Local-energy lower bounds in the ³S sector of charges −1, −1, +3 with masses 1, 1, 0.5

Particles 1, 2 and 3 have charges −1, −1, +3 and masses 1, 1, 0.5, and move in continuous space. The first two are identical, with spin ½. With ħ = 1,
H = p₁²/2 + p₂²/2 + p₃² − 3/r₁ − 3/r₂ + 1/r₁₂,
where r₁ and r₂ are measured from particle 3 and p₃ = −p₁ − p₂.
The ³S sector has L = 0, even parity and antisymmetry in the positions of 1 and 2. Its continuum starts at E∞ = −1.5, the 1s energy of the pair (1, 3), whose reduced mass is 1/3. Bound the bottom E₁ of its spectrum from below without knowing any higher level, with gaps relative to the binding energy B = E∞ − E₁.

Bounds and the final range are rounded outwards (lower ends down, upper ends up). Gaps come from the printed numbers.

Barta's inequality. Exchange symmetry forces a node on r₁ = r₂. Take φ = N exp(−S) with N = (r₂² − r₁²), which needn't be normalizable. Writing ψ = φf gives ⟨H⟩ = ∫ |φ|² Σᵢ|∇ᵢf|²/(2mᵢ) + ⟨Hφ/φ⟩, so E₁ is at least the infimum of the local energy Hφ/φ = V + Σᵢ(ΔᵢS − |∇ᵢS|² + 2∇ᵢS·∇ᵢN/N)/(2mᵢ), as the kinetic energy annihilates N. The poles of the potential V cancel if S's slope in each distance is exactly that pair's reduced mass times its attraction, divided by 1 plus the order of N's zero where that pair meets, here (1/3) × 3 and −0.5 × 1/2. That gives S₀ = r₁ + r₂ − 0.25r₁₂ and, with θᵢ the angle at particle i,
Hφ/φ = −3.0625 + 0.25 cos θ₁ + 0.25 cos θ₂ − 2 cos θ₃ + (6 + 4 cos θ₃)/(r₁ + r₂),
whose last term is positive and vanishes far out. The rest is least on a straight line, since a stationary triangle would need all three cosines' coefficients to share a strict sign. With particle 1, 2 or 3 in the middle it is −5.0625, −5.0625 or −0.5625, so E₁ ≥ −5.0625. Dropping the repulsion and p₃² gives −5.625, which is worse. From above, 142 Hylleraas terms give E₁ ≤ −1.730908, which sets the scale B ≈ 0.2309.

Cubic corrections. Take S = S₀ + P/(ℓ² + r₁² + r₂²) with ℓ = 8, where the cubic P leaves those slopes unchanged wherever two particles meet. Hφ/φ is concave in P, so the best P solves a convex problem. Its terms were dropped one at a time, always the one least missed on a sample of triangles. The table admits them in the reverse order, and gives the best bound so far:
term added | E₁ ≥ | gap/B
(r₁³ + r₂³) | −2.76 | 4.5
(r₁ + r₂)(r₁r₂ − r₁₂²) | −2.436 | 3.1
(r₁² + r₂²) | −2.185 | 2.0
[r₁r₂(r₁ + r₂ − r₁₂) + r₁₂(r₁² + r₂²)/2] | −2.166 | 1.9
r₁₂³ | −2.095 | 1.6
r₁₂² | −2.057 | 1.4
With all the terms, ℓ = 1 gives −2.451, ℓ = 3 gives −2.223 and ℓ = 20 gives −2.237.

Certificates. Clearing denominators turns Hφ/φ − E into a polynomial of degree 12, and its Bernstein coefficients are checked to be nonnegative on boxes of size and shape that cover all triangles, however large. With P's coefficients rounded, which can cost a little,
P = −(r₁³ + r₂³) proves E₁ ≥ −2.77;
P = −3.9(r₁² + r₂²) − 0.68(r₁³ + r₂³) − 0.22r₁₂³ − 0.47(r₁ + r₂)(r₁r₂ − r₁₂²) + 0.42[r₁r₂(r₁ + r₂ − r₁₂) + r₁₂(r₁² + r₂²)/2] proves E₁ ≥ −2.097. On a few triangles, the local energy of S₀ compares as follows with that for the last P, whose three parts use the unrounded slopes:
r₁, r₂, r₁₂ | Hφ/φ for S₀ | S's three slopes | V | terms linear in S | quadratic term | Hφ/φ
3, 6, 3 | −3.95 | 0.745, 0.264, −0.0543 | −1.17 | 1.10 | −1.36 | −1.43
3, 6, 6 | −2.50 | 0.787, 0.336, 0.0150 | −1.33 | 0.79 | −1.24 | −1.78
3, 15, 12 | −4.51 | 0.971, 0.178, 0.214 | −1.12 | 1.31 | −1.68 | −1.49
6, 9, 12 | −1.84 | 0.750, 0.382, 0.170 | −0.75 | 0.09 | −1.09 | −1.75
6, 30, 30 | −2.81 | 1.05, 0.209, 0.292 | −0.57 | 0.59 | −1.95 | −1.93
18, 24, 30 | −2.57 | 0.676, 0.338, 0.370 | −0.2583 | 0.0245 | −1.2458 | −1.4796

What holds the cubic bound down at ℓ = 8. The dual optimum (uncertified) is a distribution over the triangles where Hφ/φ is least, here with r₁ ≤ r₂. Each row merges nearby triangles and shows the heaviest:
weight | r₁, r₂, r₁₂
37% | 1.11, 3.19, 2.08 (flat)
30% | 6.8, 21.3, 27.4
27% | infinitely large, as ≈ 0 : 1.00 : 1.00 (flat)
6% | 2.54, 2.73, 3.79
< 1% | all others

Higher degrees. Take S = S₀ + P/(ℓ² + r₁² + r₂²)ⁿ, with P of degree 2n + 1 and ℓ from a coarse scan:
n | coefficients | ℓ | E₁ ≥ | gap/B | seconds
1 | 6 | 8 | −2.057 | 1.4 | 0.5
2 | 23 | 10 | −1.748 | 0.074 | 2
3 | 55 | 8 | −1.73391 | 0.013 | 8
4 | 106 | 5 | −1.731396 | 0.0021 | 40
So −1.731396 ≤ E₁ ≤ −1.730908. The binding energy lies between 0.230908 and 0.231396.